Ground state of 9 particles with the Riesz repulsion 1/r² in a 2D quartic trap

9 identical classical particles move in 2 dimensions, each with the energy U = ρ⁴/4 at distance ρ from the centre. Each of the 36 pairs adds v = 1/r², with r the straight-line distance. Enclose the lowest energy E₀ over all configurations.

Bounds, including the cost of any other n, are rounded outwards (lower ones down, upper ones up). Gaps come from the printed bounds.

The tangent in r² at r = 1.85 gives v ≥ 0.58436 − 0.085372r² (rounded outwards). As Σ_pairs r² ≤ 9 Σρ², each particle is left with U − 0.768348ρ² ≥ −0.59036, and E₀ ≥ 15.72. A regular 9-gon at ρ = 1.37 has the distances 0.937, 1.761, 2.373, 2.698. Unrounded, they give v = 1.13866, 0.322377, 0.177598, 0.137340, with U = 0.8806884, so E₀ ≤ 23.91.

The best of 600 numerical descents (8 mirror lines), with its particles grouped by ρ, and with distances and energies from the unrounded positions:
particles | ρ | azimuths φ (°) | nearest r | ΣU | Σv within
1 | 0 | – | 1.391 | 0 | 0
8 | 1.391 | 0 45 90 135 180 225 270 315 | 1.065 | 7.49184 | 10.85026
Pairs between rows add 4.13343. The total, verified and rounded up, gives E₀ ≤ 22.4756.

Let K(x, x′) = Σ_m K_m(ρ, ρ′) cos m(φ − φ′). If each K_m is a positive semidefinite form in a few functions of ρ, then Σ_ij K, with i = j included, is a sum of squares. Subtracting it and sharing the one-body terms among the pairs gives E₀ ≥ 36 min [v − 2K(x, x′) + W(x) + W(x′)] with W = [U − K(x, x)]/8. With functions adapted to the trial configuration above, a semidefinite program picks K at sampled positions, and the minimum is then bounded rigorously on small cells, and far out by the growth of U. Its dual, the relaxed optimum, is a pair distribution that no configuration need have. The table gives its (uncertified) particle count and mean ρ in zones cut midway between the rows above. Gaps are relative to 9a|v′(a)| = 16.0, with a = 1.06 the median nearest distance.
functions for m = 0, 1, … | relaxed optimum | lower bound | gap | seconds
2 1 1 | 0.01 at 0.3, 8.99 at 1.26 | 18.63 | 24% | 6.2
3 2 1 1 1 | 0.16 at 0.65, 8.84 at 1.25 | 21.47 | 6.3% | 6.4
4 3 2 2 2 1 1 | 1.3 at 0.3, 7.7 at 1.4 | 22.375 | 0.63% | 7.8
6 4 4 3 3 2 2 2 1 1 | 1 at ≈0, 8 at 1.39 | 22.4722 | 0.021% | 8.3

A harmonic costs nothing on a thin ring where its own sum vanishes. On the trial's largest row, the unrounded angles give Σ_ij cos m(φ − φ′) = 0, 0, 0, 0, 0, 0, 0, 64, 0 for m = 1 to 9. Most of the best kernel's gap of 0.0034 is lost in passing from sampled positions to whole cells.

The number n of particles with ρ < 0.6875 is 1 in the trial and 1 in the best kernel's relaxed optimum. Once n is fixed, pairs with two, one or no particles there can have separate minima. For n = 1 a new kernel gives 8 × 0.6267528 + 28 × 0.6235477 ≥ 22.4733. One more kernel is made for n = 0 and one for n = 2 to 9 together (24 s in all), and each n takes the best bound from any kernel, the earlier ones included:
n | E, at least
0 | 22.9637
1 | 22.4733
2 | 22.7876
3 | 23.2572
4 to 9 | 23.8075
Every ground state thus has n = 1, and any other n costs at least 0.31 more. In all, 22.4733 ≤ E₀ ≤ 22.4756, a gap of 0.014% against the tangent's 42%.